Two-dimensional OH⁸⁺ at a bond length of 0.1: a lower bound from the local energy, built term by term

An electron moves in the xz plane around two fixed nuclei on the z axis: A, of charge 8, at z = −0.05, and B, of charge 1, at z = 0.05. Its distances are a from A and b from B. E is the ground-state energy. In atomic units, without the constant Coulomb energy between A and B,
  H = −∇²/2 + V, with V = −8/a − 1/b.
A large variational calculation gives E ≈ −139.383 (computed), and the continuum starts at 0. The task is to prove a lower bound without a basis set.

Use the elliptic coordinates λ = 10(a + b) and μ = 10(a − b), and let p = λ² − μ², so that λ ≥ 1, −1 ≤ μ ≤ 1 and V = 140μ/p − 180λ/p. The lowest state is unique and has no nodes, so it is a function of λ and μ. With Δ = ∇²,
  |∇λ|² = 400(λ² − 1)/p, |∇μ|² = 400(1 − μ²)/p, ∇λ·∇μ = 0, Δλ = 400λ/p, Δμ = −400μ/p.

The local energy of φ = exp(−S) is
  W = Hφ/φ = V + ΔS/2 − |∇S|²/2.
For any state ψ of this form, integration by parts gives ⟨ψ|H − W|ψ⟩ = ∫|∇ψ − ψ∇φ/φ|²/2 ≥ 0, so E ≥ inf W (Barta's inequality). Here S must be finite inside the region. It may have cusps, but no kink across a line, which would add a delta function to W. W is concave in the coefficients of S, so optimizing them is a convex problem with one constraint for each configuration, and only a few constraints are active. Adding a multiple of f to S changes W at the rate Δf/2 − ∇S·∇f. It can raise the best bound by at most its coefficient times the sum of these rates, weighted by the active constraints' Lagrange multipliers. Limits are for ε → 0⁺. Where W diverges, the constraint is that its leading coefficient is not negative, and the rates are those of that coefficient. The rates use the printed coefficients. Multipliers and optimized values are only computed. The multipliers add up to 1, apart from those where W diverges, and negligible ones are left out. “Proved” means that W ≥ the bound, with its denominators cleared, was verified rigorously for all configurations by Bernstein subdivision. Proved bounds are rounded down, and the gaps and their percentages come from the bounds and E as printed.

Start with S = αλ + βμ, for which
  W = −200α²(λ² − 1)/p − 200β²(1 − μ²)/p + 20(10α − 9)λ/p + 20(7 − 10β)μ/p.
With β = 0.7 and α = 0.9, E ≥ −162 is proved, which leaves a gap of 23 to the computed E.
At the optimum, the active constraints are:
  (1) λ = 3, μ = 1 (on the axis, 0.10 from B): W = −200α² + 75α − 25β − 50, multiplier 1
  (2) λ = 1, μ = ε − 1 (at A): εW → 100α + 100β − 160, multiplier 1.5
  (3) λ = 1 + ε, μ = 1 (at B): εW → 100α − 100β − 20, multiplier 1.3
Constraint (1) lies on μ = 1, where
  W = −200α² + 20(7 − 10β)/(λ² − 1) + 20(10α − 9)λ/(λ² − 1).

Each new term comes from a scan of simple ones, with constants sized from the variational wave function. Every candidate in turn is added, with all the coefficients roughly optimized, and one is picked by how much of the gap it closes, with a penalty for a long Δf. The other candidates shown are sampled afterwards, favouring those that gain, but leaving out any that beat it or nearly tie. Pairs of the candidates shown are tried too, though some may be skipped. A pair is kept only if it looks clearly better than those tried that include the term picked and have no tiny coefficient. The search also tries dropping a term that it added earlier, or changing any constant in it. These tries are reported only when they are adopted.

Round 1. About 45 candidates are tried for a term γf, including these:
  f = μ⁴/λ², Δf = 2400(2μ²/λ² − μ⁴/λ⁴ − 2μ⁴/λ²)/p.
  f = ln(2 + μ²), Δf = (800(1 − 2μ²)/(2 + μ²) + 1600(μ⁴ − μ²)/(2 + μ²)²)/p.
  f = ln(λ), Δf = 400/(λ²p).
  f = ln(λ² + μ²), Δf = 1600/(λ² + μ²)².
  f = ln(3 + μ), Δf = (400(μ² − 1)/(3 + μ)² − 400μ/(3 + μ))/p.
With all the coefficients optimized again:
  f | rates at (1), (2), (3) | weighted sum | best γ | bound
  μ⁴/λ² | 25, −600, −600 | −1700 | −0.030 | −156.2
  ln(2 + μ²) | −17, −67, −67 | −200 | −0.11 | −142.3
  ln(λ) | −120, 100, 100 | 160 | no gain (meaning under about 1% of what is left to gain)
  ln(λ² + μ²) | −210, 0, 0 | −210 | no gain
  ln(3 + μ) | −6.3, 50, −25 | 36 | 0.57 | −146.3
Keep ln(2 + μ²), so that S = αλ + βμ + γ ln(2 + μ²).
With γ = −0.114, β = 0.7 and α = 0.827, E ≥ −142.3 is proved, which leaves a gap of 2.9.
At the optimum, the active constraints are:
  (1) λ = 1.35, μ = −0.41 (0.047 from A): multiplier 0.59
  (2) λ = 1.35, μ = −1 (on the axis, 0.018 from A): multiplier 0.33
  (3) λ = 1.33, μ = 1 (on the axis, 0.017 from B): multiplier 0.08
Constraint (2) lies on μ = −1, where
  W = −200α² + 20(30β − 20γ − 21)/(3(λ² − 1)) + 20(10α − 9)λ/(λ² − 1).

Round 2. About 40 candidates are tried for a term δf, including these:
  f = μ²/(2 + μ²), Δf = (800(1 − 2μ²)/(2 + μ²) + 800(6μ⁴ − 5μ²)/(2 + μ²)² + 3200(μ⁴ − μ⁶)/(2 + μ²)³)/p.
  f = μ²/(5 + λ), Δf = (800(1 − 2μ²)/(5 + λ) − 400λμ²/(5 + λ)² + 800μ²(λ² − 1)/(5 + λ)³)/p.
  f = λμ², Δf = 400λ(2 − 3μ²)/p.
  f = ln(0.5 + λ), Δf = (400λ/(0.5 + λ) − 400(λ² − 1)/(0.5 + λ)²)/p.
  f = ln(5 + λ − μ), Δf = 2000/((5 + λ − μ)²(λ − μ)).
  f = 1/(1.5 + μ), Δf = (400μ/(1.5 + μ)² + 800(1 − μ²)/(1.5 + μ)³)/p.
With all the coefficients optimized again:
  f | rates at (1), (2), (3) | weighted sum | best δ | bound
  μ²/(2 + μ²) | 94, −110, −120 | 9.6 | 0.033 | −142.08
  μ²/(5 + λ) | 45, −75, −81 | −4.7 | −0.060 | −142.08
  λμ² | 380, −660, −680 | −48 | −0.0013 | −142.23
  ln(0.5 + λ) | −30, −60, −51 | −42 | −0.018 | −141.55
  ln(5 + λ − μ) | 10, −37, 45 | −2.7 | −0.085 | −142.15
  1/(1.5 + μ) | 240, −970, 42 | −180 | −0.0018 | −142.02
Keep ln(0.5 + λ), so that S = αλ + βμ + γ ln(2 + μ²) + δ ln(0.5 + λ).
With δ = −0.018, γ = −0.112, β = 0.7 and α = 0.8374, E ≥ −141.7 is proved, which leaves a gap of 2.3.
At the optimum, the active constraints are:
  (1) λ = 1.78, μ = −0.41 (0.069 from A): multiplier 0.96
  (2) λ = 1, μ = −0.4 (between A and B, 0.030 from A): multiplier 0.04
  (3) λ = 1, μ = ε − 1 (at A): εW → 100α + 100β − 200γ/3 + 200δ/3 − 160, multiplier 0.84
  (4) λ = 1 + ε, μ = 1 (at B): εW → 100α − 100β − 200γ/3 + 200δ/3 − 20, multiplier 0.23
Constraint (2) lies on λ = 1, where
  W = 20(30α + 20δ − 27)/(3(1 − μ²)) + 20(7 − 10β)μ/(1 − μ²) − 400γμ²/((1 − μ²)(2 + μ²)) + 400γ/(2 + μ²) − 800γμ²/(2 + μ²)² − 200(β + 2γμ/(2 + μ²))².

Round 3. About 35 candidates are tried for a term ηf, including these:
  f = ln(1.2 + μ), Δf = (400(μ² − 1)/(1.2 + μ)² − 400μ/(1.2 + μ))/p.
  f = 1/(1.5 + μ).
  f = μ², Δf = 800(1 − 2μ²)/p.
  f = λ/(0.5 + λ), Δf = (400λ/(0.5 + λ) + 400(2 − 3λ²)/(0.5 + λ)² + 800(λ³ − λ)/(0.5 + λ)³)/p.
  f = μ⁴, Δf = 1600(3μ² − 4μ⁴)/p.
  f = 1/λ, Δf = 400(1/λ − 2/λ³)/p.
With all the coefficients optimized again:
  f | rates at (1), (2), (3), (4) | weighted sum | best η | bound
  ln(1.2 + μ) | −160, −560, 500, −45 | 230 | 0.0013 | −141.32
  1/(1.5 + μ) | 130, 470, −400, 16 | −190 | −0.0017 | −141.31
  μ² | 160, 560, −200, −200 | −38 | −0.011 | −141.27
  λ/(0.5 + λ) | −23.8, 52.9, 22.2, 22.2 | 3.0 | 0.019 | −141.50
  μ⁴ | 130, 440, −400, −400 | −290 | −0.0017 | −141.19
  1/λ | 89, −240, −100, −100 | −31 | −0.0017 | −141.51
Keep μ⁴, so that S = αλ + βμ + γ ln(2 + μ²) + δ ln(0.5 + λ) + ημ⁴.
With η = −0.0017, δ = −0.02, γ = −0.1042, β = 0.7 and α = 0.8371, E ≥ −141.22 is proved, which leaves a gap of 1.8.
At the optimum, the active constraints are:
  (1) λ = 1.8, μ = −0.984 (0.041 from A): multiplier 0.6295
  (2) λ = 1, μ = −0.6 (between A and B, 0.020 from A): multiplier 0.28
  (3) λ = 1.8, μ = −0.6 (0.060 from A): multiplier 0.09
  (4) λ = 1, μ = −0.99 (between A and B, 0.00050 from A): multiplier 0.0005
  (5) λ = 1 + ε, μ = 1 (at B): εW → 100α − 100β − 200γ/3 + 200δ/3 − 400η − 20, multiplier 0.23

Round 4. About 30 candidates are tried for a term ζf, including these:
  f = μ⁴/λ².
  f = μ²/(5 + λ).
  f = 1/(1.5 + μ).
  f = ln(3 + λ² − μ²), Δf = (1600(λ² − μ² − λ⁴ + μ⁴)/(3 + λ² − μ²)² − 1600(1 − λ² − μ²)/(3 + λ² − μ²))/p.
  f = ln(0.2 + μ²), Δf = (800(1 − 2μ²)/(0.2 + μ²) + 1600(μ⁴ − μ²)/(0.2 + μ²)²)/p.
  f = ln(1.5 + μ), Δf = (400(μ² − 1)/(1.5 + μ)² − 400μ/(1.5 + μ))/p.
  f = μ³, Δf = 1200(2μ − 3μ³)/p.
With all the coefficients optimized again:
  f | rates at (1), (2), (3), (4), (5) | weighted sum | best ζ | bound
  μ⁴/λ² | 73, 880, 83, −54000, −600 | 130 | no gain
  μ²/(5 + λ) | −18, 86, 19, −3400, −36 | 4.5 | no gain
  1/(1.5 + μ) | −270, 690, 150, −34000, 16 | 23 | 0.017 | −141.13
  ln(3 + λ² − μ²) | −100, 2.4, −110, 13000, 130 | −36 | no gain
  ln(0.2 + μ²) | −140, 41, 9.1, −16000, −170 | −120 | −0.0022 | −140.97
  ln(1.5 + μ) | 150, −370, −83, 18000, −40 | −17 | −0.064 | −140.35
  μ³ | 220, −840, −190, 27000, −300 | −170 | −0.012 | −139.79
Keep μ³, so that S = αλ + βμ + γ ln(2 + μ²) + δ ln(0.5 + λ) + ημ⁴ + ζμ³.
With ζ = −0.0117, η = −0.0082, δ = −0.02, γ = −0.075, β = 0.73624 and α = 0.83171, E ≥ −139.8 is proved, which leaves a gap of 0.42.

In all, S = 0.83171λ + 0.73624μ − 0.075 ln(2 + μ²) − 0.02 ln(0.5 + λ) − 0.0082μ⁴ − 0.0117μ³
gives E ≥ −139.8. The gap is 1.8% of the first one, and 0.30% of the binding energy. Optimized, all the terms give −139.79, and leaving out one that was added earlier would give:
  without ln(2 + μ²): −146.2
  without ln(0.5 + λ): −140.53
  without μ⁴: −141.6